H, 20 bohr off the centre of a cavity of radius 40, m = 2: a two-sided bound from Temple's inequality, and the terms that raise the lower bound

An electron moves at distance a from a nucleus A of charge 1, fixed on the z axis at z = −10. Its distance from the point B on that axis at z = 10 is b, and a hard wall confines it to b ≤ 40. E is the lowest level with angular momentum 2 about the z axis. In atomic units
  H = −∇²/2 + V, with V = −1/a.
The task is to bound E from both sides, without a basis set. Proved bounds are rounded outwards at each step, starting from unrounded values. The window and the final percentages come from the printed energies, and a number after “at most” is rounded up.

The configurations are |a − b| ≤ 20 ≤ a + b with b ≤ 40. Let c = (a² + b² − 400)/(2ab), the cosine of the angle between the directions to A and B. The lowest state is unique and has no nodes beyond those that its symmetry forces, so it is χ times a function of a and b, where χ = (x + iy)². As ∇²χ = 0, ∇²(χf) = χΔf, where Δf = ∇²f + 2∇χ·∇f/χ. Then
  |∇a|² = 1, |∇b|² = 1, ∇a·∇b = c, Δa = 6/a, Δb = 6/b.

Let E₁ be the next level among states of this form, or the start of their continuum if there is none. On these states (H − E)(H − E₁) ≥ 0, as no level lies between. For a trial state with mean ⟨H⟩ < E₁ and variance σ² = ⟨H²⟩ − ⟨H⟩², that gives
  ⟨H⟩ − σ²/(E₁ − ⟨H⟩) ≤ E ≤ ⟨H⟩ (Temple's inequality).
E₁ may be replaced by a proved lower bound that is still above ⟨H⟩, but not by a variational estimate, which is too high. So first bound E₁ from below.

Share the kinetic energy between K = −κ∇²/2 − 1/a and L = −η²∇²/2, with κ + η² = 1.
Take K first, without the wall. This is hydrogen-like, with levels −1/(2κn²), and among all states with this angular momentum about the axis there is one with n = 3 below those with n = 4. So its two lowest levels are at least K₀ = −1/(18κ) and K₁ = −1/(32κ).
Now take L. The kinetic energy's levels are η²j²/3200, where for the two lowest of this symmetry j is the first zero of the Bessel function of order 5/2 (j² > 33.21) or 7/2 (j² > 48.83). So its two lowest levels are at least L₀ = 0.01037η² and L₁ = 0.01525η².
By Weyl's inequality, E₁ is at least K₁ + L₀ and at least K₀ + L₁. Scan η from 0 to 0.95 in steps of 0.05. Some of the results, including the best, are:
  η | K₁ + L₀ | K₀ + L₁
  0 | −0.0313 | −0.0556
  0.3 | −0.0335 | −0.0597
  0.6 | −0.0451 | −0.0814
  0.9 | −0.1561 | −0.2801
The best is η = 0, which proves E₁ ≥ −0.0313.

So use E₁ ≥ −0.0313. Now take ψ = χwP exp(−S), where w = 1600 − b² vanishes on the wall. For any function g,
  H(χg exp(−S)) = χ(Wg + ∇S·∇g − Δg/2) exp(−S), with W = V + ΔS/2 − |∇S|²/2.
The variance is the mean square of Hψ/ψ − ⟨H⟩, the deviation of the local energy. Each round shows how much of it lies in a few regions, but chooses its term by scanning a fixed list of 11 terms for P and 2 for S. A constant in a denominator is tried at two values, and the better is used. Terms are ranked by the lower bound that they give. The best term, one of the next four, the one with the lowest ⟨H⟩ and a few drawn at random are shortlisted and optimized more thoroughly, and the best of them is kept. A large variational calculation, which is no part of the proof, is done first to set the regions and the constants, to measure gains and to judge when to stop.
The tables below are only computed. Those of the shortlists use unrounded values, and leave out near-ties with the best. For each state that is kept, P is optimized again after S is rounded, and ⟨H⟩ and σ² are enclosed by quadrature with rigorous error bounds.

Start with S = 0.32a and P = 1.
Then ⟨H⟩ ≈ −0.0547808 and σ² ≤ 2.25×10⁻⁵. Temple's correction is at most 2.25×10⁻⁵/0.0234 ≤ 9.62×10⁻⁴, which proves −0.055743 ≤ E ≤ −0.054780.

Round 1. The variance in a few regions, which may overlap, is:
  region | probability | share of σ² | mean deviation there
  a < 5.5 | 8% | 8% | −0.0020
  a > 16 | 8% | 19% | −0.0020
  b > 28 | 4% | 33% | −0.012
With all the parameters optimized again for each shortlisted term:
  term | its coefficient | ⟨H⟩ | σ² | lower bound
  b² in S | −0.00073 | −0.0554030 | 3.44×10⁻⁶ | −0.055546
  b⁴ in P | 0.00000098 | −0.0554489 | 2.29×10⁻⁶ | −0.055544
  b²/(20 + a) in P | 0.019 | −0.0552422 | 7.76×10⁻⁶ | −0.055566
  a²b² in P | 0.0000016 | −0.0550295 | 1.58×10⁻⁵ | −0.055694
  a² in S | −0.0026 | −0.0539942 | 3.64×10⁻⁵ | −0.055598
Keep b⁴ in P. Rounded, S = 0.333a and P = 1 + 0.000001b⁴.
Then ⟨H⟩ ≈ −0.05545264 and σ² ≤ 2.21×10⁻⁶. Temple's correction is at most 2.21×10⁻⁶/0.0241 ≤ 9.18×10⁻⁵, which proves −0.0555445 ≤ E ≤ −0.0554526.

Round 2. The variance in a few regions, which may overlap, is:
  region | probability | share of σ² | mean deviation there
  a < 5.5 | 8% | 2% | 0.00015
  a > 16 | 8% | 71% | −0.0011
  b > 28 | 8% | 78% | −0.0019
With all the parameters optimized again for each shortlisted term:
  term | its coefficient | ⟨H⟩ | σ² | lower bound
  b² in P | 0.00026 | −0.0554339 | 2.52×10⁻⁶ | −0.055538
  b² in S | −0.00048 | −0.0554615 | 1.62×10⁻⁶ | −0.055529
  ab² in P | −0.0000073 | −0.0554438 | 2.40×10⁻⁶ | −0.055543
  a in P | 0.010 | −0.0554286 | 2.75×10⁻⁶ | −0.055543
Keep b² in S. Rounded, S = 0.333a − 0.0005b² and P = 1 + 0.0000004b⁴.
Then ⟨H⟩ ≈ −0.05547069 and σ² ≤ 1.42×10⁻⁶. Temple's correction is at most 1.42×10⁻⁶/0.0241 ≤ 5.90×10⁻⁵, which proves −0.0555297 ≤ E ≤ −0.0554706.

Round 3. The variance in a few regions, which may overlap, is:
  region | probability | share of σ² | mean deviation there
  a < 5.5 | 8% | under 0.5% | within ±0.000005
  a > 16 | 8% | 90% | −0.0008
  b > 28 | 8% | 98% | −0.0016
With all the parameters optimized again for each shortlisted term:
  term | its coefficient | ⟨H⟩ | σ² | lower bound
  a⁴ in P | 0.00000095 | −0.055440084 | 2.08×10⁻⁶ | −0.0555262
  a³ in P | no gain (meaning under about 1% of what is left to gain)
  b² in P | −0.00096 | −0.055491982 | 8.05×10⁻⁸ | −0.05549531
  b²/(20 + a) in P | −0.0090 | −0.055481881 | 1.04×10⁻⁶ | −0.0555251
  a³b² in P | 0.000000030 | −0.055459766 | 1.52×10⁻⁶ | −0.0555227
Keep b² in P. Rounded, S = 0.333a − 0.00173b² and P = 1 + 0.00000043b⁴ − 0.00096b².
Then ⟨H⟩ ≈ −0.055492004 and σ² ≤ 8.05×10⁻⁸. Temple's correction is at most 8.05×10⁻⁸/0.0241 ≤ 3.35×10⁻⁶, which proves −0.05549536 ≤ E ≤ −0.05549200.
In one more round, the best term closes less than a fifth of the gap from the last table's best bound to the large calculation's E, so stop here.

The window is 3.4×10⁻⁶ wide. The large variational calculation gives E ≈ −0.05549274 and E₁ ≤ −0.0305 (computed). So 78% of the window lies below E, and a better bound on E₁ could cut Temple's correction by at most 4%.